Density-matrix conditions for a C₉H₇ radical with one square and one pentagon in the Hubbard model

The molecule is C₉H₇, with the SMILES [CH]1C=CC(C2=CC=C2)=C1. Its nine carbons, numbered in that order, have one π orbital each, and the 10 bonds are 1–2–…–8, 1–9, 4–9 and 5–8. The Hamiltonian is H = −t Σ hᵢⱼ + U Σ nᵢ↑nᵢ↓, where hᵢⱼ = Σσ (c†ᵢσ cⱼσ + h.c.) hops along a bond. Here t = 1 and U = 3, so energies are in units of t.

We bound E₀, the lowest energy of this finite lattice model with nine π electrons and any spin, by minimizing ⟨H⟩ under conditions that every two-electron density matrix obeys. The dual solutions are verified in interval arithmetic.

Bounds are rounded outwards (lower ones down, upper ones up, after a tiny safety margin that can shift even round values). Gaps, gains and their percentages come from the printed numbers.

The Hückel levels are −2.323, −1.841, −0.814, −0.618, 0, 0.164, 1.554, 1.618 and 2.261, so nine free electrons leave an open shell, with one in the orbital at 0. The best determinant found gives E₀ ≤ −5.278 and a Lanczos vector of spin 1/2 over 15,876 determinants gives E₀ ≤ −6.164, a correlation energy of 0.886.

Averaged over spin rotations and the four permutations of the atoms that preserve H, the one- and two-electron density matrices have 690 distinct entries, which fix ⟨H⟩ and are tied by ⟨Σnᵢ⟩ = 9 and ⟨c†c(Σnᵢ − 9)⟩ = 0. Condition D asks for ⟨A†A⟩ ≥ 0 for every combination A of products cc, which gives blocks of 45 singlet and 36 triplet pairs. Alone, it lets all 36 electron pairs take the ground state of two electrons with the one-body terms divided by 8. That energy is at least −0.5304 for a singlet and −0.5205 for a triplet, so E₀ ≥ 36×(−0.5304) = −19.0944. This puts 7.29 electrons in one orbital.

Q does the same for c†c†, and G for c†c less a constant, with 81 charge and 81 spin operators. T1 and T2 ask for ⟨A†A + AA†⟩ ≥ 0 with A made of ccc or of c†cc, in which three-electron terms cancel; T2 has 729 spin-½ and 324 spin-3/2 operators. Symmetry splits the blocks further.

conditions | largest block | seconds | E₀ ≥ | gap/correlation energy
DQ | 25 | 0.4 | −7.894 | 195%
DG | 41 | 1.3 | −6.577 | 47%
DQG | 41 | 1.4 | −6.514 | 40%
DQG + T1 | 100 | 5.4 | −6.327 | 18%
DQG + T2 terms within a bond | 41 | 1.5 | −6.514 | 40%
DQG + T2 terms on any two atoms | 111 | 2.6 | −6.434 | 30%
DQG + T1 + T2 | 306 | 46 | −6.261 | 11%
DQG at Sᶻ = ½, without the spin average | 81 | 16 | −6.454 | 33%

The optima found violate the missing conditions by these lowest eigenvalues, for A with a unit vector of coefficients over distinct products of spin orbitals.

optimum | Q (singlet, triplet) | G (charge, spin) | T1 (spin ½, 3/2) | T2 (spin ½, 3/2)
D | −3.3, −3.3 | −11, −26 | −3.4, −3.4 | −26, −26
DQ | imposed | −0.42, −0.37 | −0.13, −0.074 | −0.50, −0.43
DG | −0.060, −0.011 | imposed | −0.071, −0.032 | −0.082, −0.037
DQG | imposed | imposed | −0.030, −0.027 | −0.046, −0.037
DQG + T1 | imposed | imposed | imposed | −0.017, −0.023

A most violated T2 operator at the DQG optimum has 0.1%, 47.8% and 52.1% of its weight on one, two and three atoms. Of the 0.253 that T1 and T2 gain together, T1 alone brings 74% and T2 within bonds 0%. Taking one block out of DQG lowers its unrounded bound by 0.250 for G's spin block, 0.092 for G's charge block, 0.067 for D's singlets, 0.059 for Q's singlets and 0.001 for D's triplets, and by under 0.001 for Q's triplets. Some of the uncertified optimal moments compare with the symmetry-averaged trial state's as follows.

moment | DQ | DQG | all five | trial state
⟨n₁⟩ | 1.021 | 1.020 | 1.013 | 1.015
⟨n₃⟩ | 1.026 | 1.030 | 1.030 | 1.038
⟨n₄⟩ | 0.999 | 0.998 | 0.993 | 0.984
⟨n₅⟩ | 0.956 | 0.955 | 0.958 | 0.949
⟨n₆⟩ | 0.991 | 0.988 | 0.993 | 0.993
⟨n₁↑n₁↓⟩ | 0.084 | 0.125 | 0.131 | 0.139
⟨n₃↑n₃↓⟩ | 0.083 | 0.128 | 0.140 | 0.152
⟨n₄↑n₄↓⟩ | 0.078 | 0.129 | 0.138 | 0.142
⟨n₅↑n₅↓⟩ | 0.056 | 0.105 | 0.118 | 0.125
⟨n₆↑n₆↓⟩ | 0.048 | 0.084 | 0.091 | 0.097
⟨h₁₂⟩ | 0.851 | 0.901 | 0.807 | 0.718
⟨h₁₉⟩ | 1.363 | 1.213 | 1.296 | 1.413
⟨h₃₄⟩ | 0.762 | 0.829 | 0.782 | 0.714
⟨h₄₅⟩ | 1.209 | 1.082 | 1.135 | 1.237
⟨h₅₆⟩ | 0.684 | 0.756 | 0.736 | 0.703
⟨S₁·S₂⟩ | −0.346 | −0.222 | −0.157 | −0.099
⟨S₁·S₉⟩ | −0.811 | −0.369 | −0.390 | −0.436
⟨S₃·S₄⟩ | −0.271 | −0.178 | −0.144 | −0.095
⟨S₄·S₅⟩ | −0.627 | −0.268 | −0.291 | −0.322
natural occupation 4 | 1.744 | 1.630 | 1.683 | 1.737
natural occupation 5 | 1.000 | 0.989 | 0.998 | 1.000
natural occupation 6 | 0.283 | 0.486 | 0.442 | 0.312

As U varies, the first three rungs give these lower bounds.

U | best determinant | trial spin | E₀ ≤ | DQ | DG | DQG | last gap/correlation energy
−4 | −21.370 | 1/2 | −22.484 | −144.001 | −23.809 | −23.727 | 112%
1 | −9.039 | 1/2 | −9.175 | −9.616 | −9.238 | −9.225 | 37%
2 | −6.946 | 1/2 | −7.492 | −8.615 | −7.715 | −7.675 | 34%
4 | −4.175 | 1/2 | −5.159 | −7.336 | −5.712 | −5.644 | 49%
8 | −2.207 | 1/2 | −3.010 | −5.875 | −3.679 | −3.627 | 77%
16 | −1.119 | 1/2 | −1.593 | −4.355 | −2.103 | −2.072 | 101%